An electron in a layer with image forces and an electric field: hypervirial bounds

In effective atomic units, H = −½ d²/dz² − 0.25/z + 0.1z acts in the 1D continuum region 0 < z < 4, with ψ = 0 on both walls. The 1/z term is the attraction to an image charge. The electric force is 0.1, towards the left wall. Use moments of the density to locate E, the second level, and its force on the wall at z = R = 4, meaning −∂E/∂R at fixed potential.

Bounds, including intermediate ones, are rounded outwards (lower ones down, upper ones up). Gaps come from the printed numbers.

With z = 4x and e = 32E, u = ψ obeys −u″ + Qu = eu, where Q = −2/x + (64/5)x. Let ∫u² dx = 1 and w = u′(1)². For g(0) = 0, the commutator with g∂ + ∂g gives ⟨Dg⟩ = g(1)w, where Dg = ½g‴ + 2(e − Q)g′ − Q′g. So
  g = x: w = 2e + 2⟨1/x⟩ − (192/5)⟨x⟩
  g = x²: w = 4e⟨x⟩ + 6 − 64⟨x²⟩
  g = x³: w = 6e⟨x²⟩ + 3 + 10⟨x⟩ − (448/5)⟨x³⟩
  g = x⁴: w = 8e⟨x³⟩ + 12⟨x⟩ + 14⟨x²⟩ − (576/5)⟨x⁴⟩
  g = x⁵: w = 10e⟨x⁴⟩ + 30⟨x²⟩ + 18⟨x³⟩ − (704/5)⟨x⁵⟩
  g = x⁶: w = 12e⟨x⁵⟩ + 60⟨x³⟩ + 22⟨x⁴⟩ − (832/5)⟨x⁶⟩
  g = x⁷: w = 14e⟨x⁶⟩ + 105⟨x⁴⟩ + 26⟨x⁵⟩ − 192⟨x⁷⟩
  g = x⁸: w = 16e⟨x⁷⟩ + 168⟨x⁵⟩ + 30⟨x⁶⟩ − (1088/5)⟨x⁸⟩
If Dg > 0 inside and g(1) ≤ 0, the two sides have opposite signs, so no level has that e. Dg is linear in e, so checking two energies excludes all between. The windows below are placed knowing the levels, from local-energy bounds.

g = x − 31x² + 147x³ − 260x⁴ + 197x⁵ − 54x⁶ has g(1) = 0 and
  x·Dg = e(2x − 124x² + 882x³ − 2080x⁴ + 1970x⁵ − 648x⁶) + 2 + 255x − (8442/5)x² + 4254x³ − (64326/5)x⁴ + 28764x⁵ − (138688/5)x⁶ + (44928/5)x⁷.
At e = 18 that is 2 + 291x − (19602/5)x² + 20130x³ − (251526/5)x⁴ + 64224x⁵ − (197008/5)x⁶ + (44928/5)x⁷, which stays above 0.43 on 0 < x < 1, coming closest near x = 0.56.
At e = 24 that is 2 + 303x − (23322/5)x² + 25422x³ − (313926/5)x⁴ + 76044x⁵ − (216448/5)x⁶ + (44928/5)x⁷, which stays above 0.59 on 0 < x < 1, coming closest near x = 0.19.
This excludes 18 ≤ e ≤ 24.

g = 3x − 34x² − 111x³ + 1319x⁴ − 3603x⁵ + 4442x⁶ − 2617x⁷ + 601x⁸ has g(1) = 0 and
  x·Dg = e(6x − 136x² − 666x³ + 10552x⁴ − 36030x⁵ + 53304x⁶ − 36638x⁷ + 9616x⁸) + 6 − 537x + (73014/5)x² − 87448x³ + (1058058/5)x⁴ − (1645049/5)x⁵ + (2701142/5)x⁶ − (3605594/5)x⁷ + 502464x⁸ − (653888/5)x⁹.
At e = 25 that is 6 − 387x + (56014/5)x² − 104098x³ + (2377058/5)x⁴ − (6148799/5)x⁵ + (9364142/5)x⁶ − (8185344/5)x⁷ + 742864x⁸ − (653888/5)x⁹, which stays above 0.66 on 0 < x < 1, coming closest near x = 0.40.
At e = 34 that is 6 − 333x + (49894/5)x² − 110092x³ + (2851898/5)x⁴ − (7770149/5)x⁵ + (11762822/5)x⁶ − (9834054/5)x⁷ + 829408x⁸ − (653888/5)x⁹, which stays above 0.53 on 0 < x < 1, coming closest near x = 0.21.
This excludes 25 ≤ e ≤ 34.

Local-energy bounds show that the second level is the only one between e = 34 and 64, with the next Δ ≈ 48.6 higher. For each degree of g, linear programs extend chains of excluded windows inwards from those two values until the steps become small, each aimed part of the way to the known level and checked exactly. On what is left, any g with g(1) = 1 puts w between the extremes of Dg.
degree | new windows | e ≥ | e ≤ | gap/Δ | w ≥ | w ≤ | seconds
4 | 0 | 34 | 64 | 0.62 | – | – | 0.05
6 | 0 | 34 | 64 | 0.62 | – | – | 0.07
8 | 3 | 35 | 64 | 0.60 | – | – | 0.1
10 | 11 | 38.5 | 47.7 | 0.19 | 63 | 85 | 0.4
12 | 13 | 39.5 | 41.7 | 0.045 | 65.7 | 70.9 | 0.6
14 | 11 | 39.5 | 40.7 | 0.025 | 65.8 | 68.6 | 0.7
16 | 13 | 39.59 | 40.26 | 0.014 | 65.8 | 67.5 | 0.9
The best of these give 1.237 ≤ E ≤ 1.259, and the force w/(2R³) = w/128 lies between 0.514 and 0.528.

The eigenfunction has e ≈ 39.64, ⟨1/x⟩ ≈ 3.183, ⟨x⟩ ≈ 0.5126 and ⟨x²⟩ ≈ 0.3332 (uncertified), so the first relation reads w ≈ 79.28 + 6.37 − 19.68 ≈ 66.0.